10 repelling beads joined by 13 springs

Classical beads a to j move in a plane. Each of the springs ab, bc, bd, cd, cj, de, ef, ej, fg, fi, gh, gi, ij has the energy r²/2, and each of the 45 pairs of beads adds 1/r, r being their distance. Springs can cross. Enclose the lowest energy E₀.

Bounds are rounded outwards (lower ones down, upper ones up), the best c down, and energies in other dimensions up. Gaps come from the printed bounds.

For any w > 0, 1/r ≥ m(w) − wr²/2 with m = (3/2)w^(1/3), and equality at w = 1/r³. Giving each pair a weight w leaves Σ m(w) plus a quadratic form in the positions, with the matrix Ω = L − L(w), where L is the springs' graph Laplacian and L(w) that of the weights. So Ω ⪰ 0 proves E₀ ≥ Σ m(w).

Equal weights. The degrees are 1, 3, 3, 3, 3, 3, 3, 1, 3, 3, and det(λ − L) = λ(λ − 4)(λ² − 8λ + 14)(λ³ − 6λ² + 8λ − 2)(λ³ − 8λ² + 18λ − 10). Its lowest nonzero root, 0.32487, must cover the eigenvalue 10w of L(w), so w = 0.03248 (rounded down) and E₀ ≥ 21.53.

Paths. There are 13, 14, 10, 5, 2, 1 pairs at graph distances D = 1, 2, 3, 4, 5, 6. Try w = c/D³. By Cauchy–Schwarz a pair's r² is at most D times the sum of r² along a shortest path, so it loads each spring there by c/D², shared equally among such paths. The loads, divided by c, are
cj de ef ij: 1 + 3/4 + 4/9 + (5/2)/16 + 1/25 + (1/2)/36 = 2.4046
ab gh: 1 + 2/4 + 2/9 + 2/16 + 1/25 + 1/36 = 1.915
bc bd fg gi: 1 + 2/4 + 2/9 + (3/2)/16 + 1/25 + (1/2)/36 = 1.8699
ej: 1 + 2/4 + (2/3)/9 = 1.5741
cd fi: 1 + 1/4 + (2/3)/9 = 1.3241
Loads up to 1 keep Ω ⪰ 0, so c ≈ 0.4159. The unrounded c gives m ≈ 1.1196, 0.5598, 0.3732, 0.2799, 0.2239, 0.1866 and E₀ ≥ 28.15. Testing Ω directly allows c = 0.4812, for 29.56.

Free weights. E is convex in the Gram matrix of the beads, so its minimum in 9 dimensions is easy to find, and its unrounded distances give the best w, here rounded down.
pairs | D | r | w | m
ab gh | 1 | 1.237 | 0.527 | 1.2116
bc bd fg gi | 1 | 1.236 | 0.529 | 1.2131
cd fi | 1 | 1.025 | 0.929 | 1.4636
cj de ef ij | 1 | 1.426 | 0.344 | 1.0510
ej | 1 | 1.145 | 0.665 | 1.3093
ac ad fh hi | 2 | 2.417 | 0.0708 | 0.6205
be bj eg gj | 2 | 2.613 | 0.056 | 0.5739
ce dj ei fj | 2 | 1.791 | 0.174 | 0.8374
ci df | 2 | 2.849 | 0.0432 | 0.5263
ae aj eh hj | 3 | 3.830 | 0.0178 | 0.3916
bf bi cg dg | 3 | 4.007 | 0.0155 | 0.3740
cf di | 3 | 3.028 | 0.036 | 0.4953
af ai ch dh | 4 | 5.236 | 0.00696 | 0.2864
bg | 4 | 5.098 | 0.00754 | 0.2941
ag bh | 5 | 6.336 | 0.00393 | 0.2367
ah | 6 | 7.573 | 0.0023 | 0.1980
Ω has the diagonal 0.276, 1.261, 0.852, 0.852, 1.151, 0.852, 1.261, 0.276, 0.852, 1.151, and exact elimination finds only the positive pivots 0.276, 0.449, 0.561, 0.329, 0.443, 0.124, 0.160, 0.01, 0.01. So E₀ ≥ 31.060. Weights of 14 digits (<0.01 s) give 31.073700, and with the best of 150 descents in 2D,
31.073700 ≤ E₀ ≤ 31.073701.

Relative to the upper bound, the gap is 31% with equal weights, 9.4% with paths, 4.9% with the best c and under 0.0001% with free weights. The relaxed optimum spans 2 dimensions (numerically), with Σx² = 49.8, 1.71 along its principal axes. In 1D the best found is 42.981.